A one-dimensional cluster A₃B₂ with contact forces

The real line holds three bosons A of mass 1 and two bosons B of mass 4. H = Σpᵢ²/2mᵢ + Σgᵢⱼδ(xᵢ − xⱼ) over ten pairs (ħ = 1), where g(AA) = −2, g(AB) = −1 and g(BB) = 1. Is A₃B₂ stable, and where is the bottom E of its spectrum?

Decimal bounds, including those on the margin of stability, are rounded outwards (lower ones down, upper ones up). Percentages come from the printed bounds.

A pair of reduced mass μ has the cusp exp(−κ|x|), with κ = −μg: κ(AA) = 2 × 1/2 = 1, κ(AB) = 1 × 4/5 = 4/5 and κ(BB) = −1 × 2 = −2. So A₂ is bound at −½ × 1 × 2 = −1 and AB is bound at −½ × 4/5 × 1 = −2/5.

Hall–Post: the internal kinetic energy is the sum of the pairs' relative ones with weights (mᵢ + mⱼ)/11, and each weight divides that pair's energy. Dropping the BB repulsion leaves E ≥ −3 × 1/(2/11) − 6 × (2/5)/(5/11) = −1089/50 = −21.7800.

Barta: E is at least the least Hψ/ψ of any positive ψ. The product ψ of the ten cusps cancels every δ, and decays in each gap at the rate a = Σκ of the pairs spanning it. With vᵢ = −∂ᵢ ln ψ/mᵢ, the six orderings up to reflection have
ordering | a | v | Hψ/ψ = −Σ½mv² | probability
AAABB | 18/5, 26/5, 24/5, 2/5 | −18/5, −8/5, 2/5, 11/10, 1/10 | −162/25 − 32/25 − 2/25 − 121/50 − 1/50 = −257/25 | 27/737
AABAB | 18/5, 26/5, 12/5, 2/5 | −18/5, −8/5, 7/10, 2, 1/10 | −162/25 − 32/25 − 49/50 − 2 − 1/50 = −269/25 | 54/737
AABBA | 18/5, 26/5, 12/5, 18/5 | −18/5, −8/5, 7/10, −3/10, 18/5 | −162/25 − 32/25 − 49/50 − 9/50 − 162/25 = −77/5 | 6/737
ABAAB | 18/5, 12/5, 12/5, 2/5 | −18/5, 3/10, 0, 2, 1/10 | −162/25 − 9/50 − 2 − 1/50 = −217/25 | 117/737
ABABA | 18/5, 12/5, 12/5, 18/5 | −18/5, 3/10, 0, −3/10, 18/5 | −162/25 − 9/50 − 9/50 − 162/25 = −333/25 | 13/1474
BAAAB | 2/5, 12/5, 12/5, 2/5 | −1/10, −2, 0, 2, 1/10 | −1/50 − 2 − 2 − 1/50 = −101/25 | 1053/1474
The least value, in AABBA, proves E ≥ −77/5 = −15.4000. The probabilities go as 1/Πa, halved for ABABA and BAAAB with no separate mirror image, and averaging gives E ≤ −20901/3685 ≤ −5.6719.

The v need not be a gradient. Squaring ∂ᵢ + mᵢvᵢ proves E ≥ −max Σ½mv² whenever the separation speeds of two neighbours, before and after their exchange, add up to at least −2g: 4 for AA, 2 for AB and −2 for BB. The optimum rounds to this, with v reversed and negated in mirror images.
ordering | v | Σ½mv²
AAABB | −3.51, −1.51, 0.49, 1.06, 0.06 | 9.67455
AABAB | −3.52, −1.52, 0.14, 1.57, 0.72 | 9.65885
AABBA | −3.06, −1.06, 0.7, −0.3, 2.55 | 9.65485
ABAAB | −3.35, −0.54, −0.2, 1.8, 0.97 | 9.71625
ABABA | −3.07, −0.24, 0, 0.24, 3.07 | 9.6553
BAAAB | −1.19, −2, 0, 2, 1.19 | 9.6644
In AABBA, for instance, AA has 2 × 2 = 4, AB has 1.76 + 0.24 = 2 with ABABA, BB has 2 × (−1) = −2 and BA has 2.85 − 0.85 = 2 with AABAB. Hence E ≥ −9.71625.

For an upper bound, let the rate in a gap depend freely on the two groups that it separates: a = 3.4 for A–A₂B₂, 2.6 for B–A₃B, 5.1 for A₂–AB₂, 4.3 for AB–A₂B and 5.1 for B₂–A₃.
ordering | probability | v | Σ½mv² | contacts Σga
AAABB | 0.1679 | −3.4, −1.7, 0, 0.625, 0.65 | 8.851 | −6.8 − 10.2 − 5.1 + 2.6 = −19.5
AABAB | 0.1991 | −3.4, −1.7, 0.2, 1.7, 0.65 | 9.595 | −6.8 − 5.1 − 4.3 − 2.6 = −18.8
AABBA | 0.1522 | −3.4, −1.7, 0.2, 0.225, 3.4 | 13.19 | −6.8 − 5.1 + 4.3 − 3.4 = −11
ABAAB | 0.2361 | −3.4, −0.225, 0, 1.7, 0.65 | 8.171 | −3.4 − 4.3 − 8.6 − 2.6 = −18.9
ABABA | 0.0903 | −3.4, −0.225, 0, 0.225, 3.4 | 11.76 | −3.4 − 4.3 − 4.3 − 3.4 = −15.4
BAAAB | 0.1544 | −0.65, −1.7, 0, 1.7, 0.65 | 4.580 | −2.6 − 8.6 − 8.6 − 2.6 = −22.4
The unrounded entries give E ≤ −8.9003, and sums of 3, 8 and 24 such functions, with identical particles told apart and then symmetrized, give −8.9613, −9.1438 and −9.1733 (3.3 s).

Against E ≤ −9.1733, relative gaps are 137% for Hall–Post, 68% for Barta and 5.4% for the unrounded v, whose bound is −9.6717 (10 ms). Dropping the BB repulsion lowers that to −10.582. Uncertified, the optimum's multipliers (and the trial state) give probability 0.186 (0.229) to ABAAB, 0.202 (0.211) to AABAB and 0.200 (0.173) to AAABB, the trial state's three likeliest orderings, while ⟨δ⟩ is 1.69 (1.66) for AA, 1.60 (1.54) for AB and 0.36 (0.87) for BB.

The same bound on the fragments gives thresholds of at least −7.0096 for B + A₃B, −4 for B₂ + A₃, at least −3.8020 for A + A₂B₂, at least −2.8020 for AB + A₂B and at least −1.9236 for A₂ + AB₂. So A₃B₂ is stable, by at least 2.1637, or about 24% of |E|.